Thermal correlation of the spin-½ compass–Heisenberg model on the square lattice with two types of bond at T = 12

The infinite square lattice has a site at each integer (x,y). Sites that differ by (1,0) share a bond of type 1, and those that differ by (0,1) share a bond of type 2. Each site has Pauli matrices X, Y, Z, and H is the sum of 2 XᵢXⱼ − YᵢYⱼ − ZᵢZⱼ over bonds of type 1 and −XᵢXⱼ + 2 YᵢYⱼ − ZᵢZⱼ over bonds of type 2. Bound ⟨X₁X₂⟩, where spin 1 is on the site at (0,0) and spin 2 is on the site at (1,0), in any equilibrium state at temperature T = 12 that has all of H's symmetries.

Bounds are rounded outwards (lower ones down, upper ones up), unless marked "about". Gaps come from the printed numbers.

In equilibrium no local operator a can lower the free energy, which gives the energy–entropy balance ⟨a†[H,a]⟩/T ≥ ⟨a†a⟩ ln(⟨a†a⟩/⟨aa†⟩). The right side is convex, and so at least its tangent (1 + t)⟨a†a⟩ − c⟨aa†⟩ whenever c ≥ eᵗ.

Number the nearby sites 3 = (−1,0), 4 = (0,1), 5 = (0,−1), 6 = (2,0), 7 = (1,1), 8 = (1,−1). Then [H, X₁] = 2iZ₁Y₂ + 2iZ₁Y₃ − 2iY₁Z₂ − 2iY₁Z₃ − 4iZ₁Y₄ − 4iZ₁Y₅ − 2iY₁Z₄ − 2iY₁Z₅ and [H, Z₁] = −4iY₁X₂ − 4iY₁X₃ − 2iX₁Y₂ − 2iX₁Y₃ + 2iY₁X₄ + 2iY₁X₅ + 4iX₁Y₄ + 4iX₁Y₅, and so on. Symmetry, with complex conjugation, reduces the averages needed below to m₁ = ⟨X₁X₂⟩, m₂ = ⟨Y₁Y₂⟩, m₃ = ⟨Z₁Z₂⟩, m₄ = ⟨X₂X₄⟩, m₅ = ⟨X₂X₃⟩, m₆ = ⟨Y₂Y₃⟩, m₇ = ⟨Z₂Z₃⟩ and m₈ = ⟨Z₂Z₄⟩. Each inequality is scaled to whole numbers.

For a lower bound:
a = −Y₁Y₂ + Z₁Z₂ has ⟨a†a⟩ = 2 + 2m₁, ⟨aa†⟩ = 2 + 2m₁ and ⟨a†[H,a]⟩ = −32m₁ + 20m₂ + 12m₃ + 16m₄ − 16m₅, and with t = 0, c = 1 gives −8m₁ + 5m₂ + 3m₃ + 4m₄ − 4m₅ ≥ 0.
a = Z₂ − iX₁Y₂ + iY₁X₂ − Z₁ has ⟨a†a⟩ = 4 − 4m₁ − 4m₂ − 4m₃, ⟨aa†⟩ = 4 + 4m₁ + 4m₂ − 4m₃ and ⟨a†[H,a]⟩ = 8 − 56m₁ + 16m₂ + 16m₃ + 16m₄ + 16m₅ − 8m₆ − 8m₇ − 16m₈, and with t = 1, c = 11/4 gives 11 + 43m₁ + 61m₂ − 5m₃ + 4m₄ + 4m₅ − 2m₆ − 2m₇ − 4m₈ ≥ 0.
a = −iY₂ + X₁Z₂ − iY₁ + Z₁X₂ has ⟨a†a⟩ = 4 − 4m₁ + 4m₂ + 4m₃, ⟨aa†⟩ = 4 + 4m₁ + 4m₂ − 4m₃ and ⟨a†[H,a]⟩ = 24 − 72m₁ + 48m₂ + 48m₃ − 48m₄ + 16m₅ + 8m₆ + 8m₇ + 16m₈, and with t = 3/2, c = 9/2 gives 15 + 33m₁ + 18m₂ − 36m₃ − 6m₄ + 2m₅ + m₆ + m₇ + 2m₈ ≥ 0.
a = Z₂ − iX₁Y₂ − iY₁X₂ + Z₁ has ⟨a†a⟩ = 4 − 4m₁ + 4m₂ + 4m₃, ⟨aa†⟩ = 4 + 4m₁ − 4m₂ + 4m₃ and ⟨a†[H,a]⟩ = 24 − 72m₁ + 48m₂ + 48m₃ − 48m₄ + 16m₅ + 8m₆ + 8m₇ + 16m₈, and with t = 3/2, c = 9/2 gives 15 + 33m₁ − 36m₂ + 18m₃ − 6m₄ + 2m₅ + m₆ + m₇ + 2m₈ ≥ 0.
The positive operator (1 + X₂X₄)(1 + Y₂Y₄) gives 1 + 2m₄ − m₈ ≥ 0.
Added with weights 10, 3, 5, 9, 16, these make 259 + 511m₁ − m₂ − 3m₃ + 8m₆ + 8m₇ ≥ 0. As no m exceeds 1 in size, m₁ ≥ −279/511, about −0.546.

For an upper bound:
a = −Y₁Y₂ − Z₁Z₂ has ⟨a†a⟩ = 2 − 2m₁, ⟨aa†⟩ = 2 − 2m₁ and ⟨a†[H,a]⟩ = −32m₁ + 20m₂ + 12m₃ − 16m₄ + 16m₅, and with t = 0, c = 1 gives −8m₁ + 5m₂ + 3m₃ − 4m₄ + 4m₅ ≥ 0.
a = −iY₂ − X₁Z₂ + iY₁ + Z₁X₂ has ⟨a†a⟩ = 4 + 4m₁ − 4m₂ + 4m₃, ⟨aa†⟩ = 4 − 4m₁ − 4m₂ − 4m₃ and ⟨a†[H,a]⟩ = −8 − 56m₁ + 32m₂ + 16m₃ + 48m₄ − 16m₅ − 8m₆ + 8m₇ + 16m₈, and with t = 0, c = 1 gives −1 − 19m₁ + 4m₂ − 10m₃ + 6m₄ − 2m₅ − m₆ + m₇ + 2m₈ ≥ 0.
a = Z₂ + iX₁Y₂ − iY₁X₂ − Z₁ has ⟨a†a⟩ = 4 + 4m₁ + 4m₂ − 4m₃, ⟨aa†⟩ = 4 − 4m₁ − 4m₂ − 4m₃ and ⟨a†[H,a]⟩ = −8 − 56m₁ + 16m₂ + 32m₃ − 16m₄ − 16m₅ + 8m₆ − 8m₇ − 16m₈, and with t = 1/8, c = 17/15 gives −19 − 411m₁ − 231m₂ + 79m₃ − 40m₄ − 40m₅ + 20m₆ − 20m₇ − 40m₈ ≥ 0.
a = −iY₂ − X₁Z₂ − iY₁ − Z₁X₂ has ⟨a†a⟩ = 4 + 4m₁ + 4m₂ − 4m₃, ⟨aa†⟩ = 4 − 4m₁ + 4m₂ + 4m₃ and ⟨a†[H,a]⟩ = −24 − 72m₁ + 48m₃ − 16m₄ − 16m₅ + 8m₆ − 8m₇ − 16m₈, and with t = −1/8, c = 23/26 gives −153 − 1017m₁ + 3m₂ + 861m₃ − 104m₄ − 104m₅ + 52m₆ − 52m₇ − 104m₈ ≥ 0.
Added with weights 202, 204, 8, 1, these make −509 − 9797m₁ − 19m₂ + 59m₃ − 8m₄ − 24m₅ + 8m₆ − 8m₇ − 16m₈ ≥ 0. As no m exceeds 1 in size, m₁ ≤ −367/9797, about −0.037.

Imposing this for every a on k connected sites, at 12 equally spaced t up to ±1.1, with stationarity and positive density matrices on k + 1 sites, is a semidefinite program. Gaps are relative to the size of a 14-site cluster's uncertified −0.16.
k | shapes of k sites | unknown averages | m₁ ≥ | m₁ ≤ | gap | time
1 | 1 | 3 | −1.000 | 0.337 | 836% | 0.07 s
2 | 1 | 8 | −0.473 | −0.051 | 264% | 0.1 s
3 | 2 | 87 | −0.323 | −0.083 | 150% | 2 s

At k = 3, the range is [−0.667, 0.667] without the balance inequalities, [−0.666, −0.082] with only the negative t, [−0.323, −0.077] with only the positive t, and [−0.328, −0.080] with four t up to ±0.9. Leaving out stationarity changes neither end by as much as 0.001. At other temperatures, with the t spaced to suit, it is [−0.050, −0.035] at T = 48, [−0.121, −0.060] at T = 24, [−0.594, −0.080] at T = 6 and [−0.667, −0.044] at T = 3.